Bounds on the spin states of a dimer of σ-, π- and δ-bonded ions with 12 electrons

The cluster has eight orbitals and 12 electrons, with model parameters in eV:
- ions A and B: orbitals σ, π, π′ and δ at ε = 0, with σ raised by 0.3; U = 2, J = 0.3
Each atom has Σ εᵢnᵢ + U Σ nᵢ↑nᵢ↓, plus Kanamori's (U − 5J/2)nᵢnⱼ − 2J Sᵢ·Sⱼ + J(c†ᵢ↑c†ᵢ↓cⱼ↓cⱼ↑ + h.c.) for each pair of its orbitals. The hopping −t Σσ (c†ᵢσ cⱼσ + h.c.) has t = 1.6 for A(σ)–B(σ); t = 0.8 for A(π)–B(π) and A(π′)–B(π′); t = 0.2 for A(δ)–B(δ).

E(S) is this finite model's lowest energy with total spin S, measured from 40.8 eV, the rounded minimum without hopping. Which spin is lowest, and how much of the Hilbert space does a proof need?

Bounds are rounded outwards (lower ones down, upper ones up, after a tiny safety margin that can shift even round values). Unless stated otherwise, differences and percentages come from the printed numbers.

Write n(s) for an atom with n electrons and spin s. The atomic multiplets used below are
- A and B: 4(2) at 6.9; 4(1) at 7.976; 5(3/2) at 13.1 and 13.4; 5(1/2) at 13.832, 14 and 15.068; 6(1) at 20.4 and 20.7; 6(0) at 20.806, 21 and 21.3; 7(1/2) at 28.8 and 29.1; 8(0) at 38.6

Sort the states of spin S into classes by the multiplet on each atom, merging classes that differ by a symmetry of the bond pattern. If a state's parts have lengths xₖ, then ⟨H⟩ ≥ Σ fₖxₖ² − 2Σ τₖₗxₖxₗ, where fₖ is class k's atomic energy and τₖₗ, for l < k, is the norm of the hopping between two classes. So this comparison matrix's lowest eigenvalue bounds E(S) from below. H also conserves the parity of the electron count in each of {A(σ), B(σ)}, {A(π), B(π)}, {A(π′), B(π′)} and {A(δ), B(δ)}, so each parity sector can have its own matrix, and E(S) is at least the least of their bounds. Numerically a lowest state lies in (even, odd, odd, even) for S = 0 and 1 and (odd, odd, odd, odd) for S = 2. There the matrix has 12 classes for S = 0, 14 classes for S = 1 and four classes for S = 2, of which the table lists the main ones.

class | A B | f | τ to earlier rows, S = 0 | τ to earlier rows, S = 1 | τ to earlier rows, S = 2 | x² at the bound, S = 1 | true weight
1 | 6(1) 6(1) | 0 | – | – | no such state | 0.212 | 0.223
2 | 6(1) 6(1) | 0.3 | no such state | no such state | – | – | –
3 | 6(1) 6(0) | 0.6 | no such state | – | no such state | 0.167 | 0.160
4 | 6(1) 6(0) | 0.706 | no such state | – | no such state | 0.124 | 0.137
5 | 7(1/2) 5(3/2) | 1.1 | no such state | 0.924 to 1, 0.924 to 3, 1.73 to 4 | no such state | 0.139 | 0.168
6 | 6(0) 6(0) | 1.2 | – | no such state | no such state | – | –
7 | 6(0) 6(0) | 1.306 | – | no such state | no such state | – | –
8 | 7(1/2) 5(3/2) | 28.8 + 13.4 − 40.8 = 1.4 | no such state | no such state | 1.15 to 2 | – | –
9 | 7(1/2) 5(3/2) | 29.1 + 13.1 − 40.8 = 1.4 | no such state | no such state | 2.84 to 2 | – | –
10 | 7(1/2) 5(1/2) | 2 | 1.39 to 1, 1.39 to 6, 2.12 to 7 | 1.13 to 1, 1.31 to 3, 1.22 to 4 | no such state | 0.095 | 0.058
11 | 7(1/2) 5(1/2) | 2.132 | 2.58 to 1, 1.49 to 6, 1.16 to 7 | 2.10 to 1, 2.10 to 3, 1.16 to 4 | no such state | 0.179 | 0.196
12 | 7(1/2) 5(1/2) | 3.368 | 1.02 to 1, 0.590 to 6, 0.241 to 7 | 0.835 to 1, 0.835 to 3, 0.241 to 4 | no such state | 0.026 | 0.019
13 | 8(0) 4(2) | 4.7 | no such state | no such state | 1.60 to 8, 1.15 to 9 | – | –
14 | 8(0) 4(1) | 5.776 | no such state | 1.71 to 5, 1.21 to 10, 1.08 to 11, 0.101 to 12 | no such state | 0.025 | 0.026
the rest | … | … | … | … | … | 0.033 | 0.013

With their entries unrounded, the whole matrices' lowest eigenvalues are at least −3.400, −3.736 and −2.433. Next, keep all states below a cut in f. Alone they give an upper bound. Keeping their coupling to the rest, whose own block is replaced by floors from its comparison matrix, gives a lower bound. For S = 1 the cuts keep 114, 318 and 366 of 378 states. The last row is a verified diagonalization, and the others took 0.7 s in all.

method | E(0) | E(1) | E(2)
classes by charge alone | ≥ −3.632 | ≥ −3.970 | ≥ −2.730
classes by multiplet | ≥ −3.896 | ≥ −4.006 | ≥ −2.433
classes by multiplet and parity | ≥ −3.789 | ≥ −3.736 | ≥ −2.433
cut at 1 eV | [−3.789, 0.001] | [−3.736, 0.001] | [−2.433, 0.001]
cut at 3 eV | [−3.170, −2.787] | [−3.354, −2.960] | [−2.342, −2.204]
cut at 6 eV | [−3.152, −2.926] | [−3.354, −3.320] | [−2.342, −2.341]
all states | [−3.1512, −3.1511] | [−3.3538, −3.3537] | [−2.3418, −2.3417]

For S = 1 the multiplet bound in the sector shown misses the last row's upper end by 0.3823 eV, or 11% of |E(1)|, which measures the gain from hopping. Making the true state's couplings between classes all negative accounts for 6% of the unrounded slack; that part is interference around loops of classes. Finer classes needn't help: for S = 0 and 1, splitting the charge classes by multiplet lowers the bound. The ground state is a triplet, and the singlet is 202.5 to 202.7 meV higher. Given its upper bound, the rows down to the cut at 3 eV already exclude the other spins shown. Comparing the bounds by multiplet and parity with each other would wrongly favour S = 0.

With every hopping scaled, the bound by multiplet and parity and a numerical eigenvector give these brackets.

factor | E(0) | E(1) | E(2) | width/|E(1)|
0.25 | [−0.329, −0.281] | [−0.337, −0.285] | [−0.13008, −0.13007] | 18%
0.5 | [−1.271, −1.059] | [−1.338, −1.174] | [−0.820, −0.783] | 14%
1.5 | [−6.512, −5.420] | [−6.253, −5.652] | [−4.117, −3.966] | 11%
2 | [−9.300, −7.745] | [−8.809, −7.992] | [−5.829, −5.619] | 10%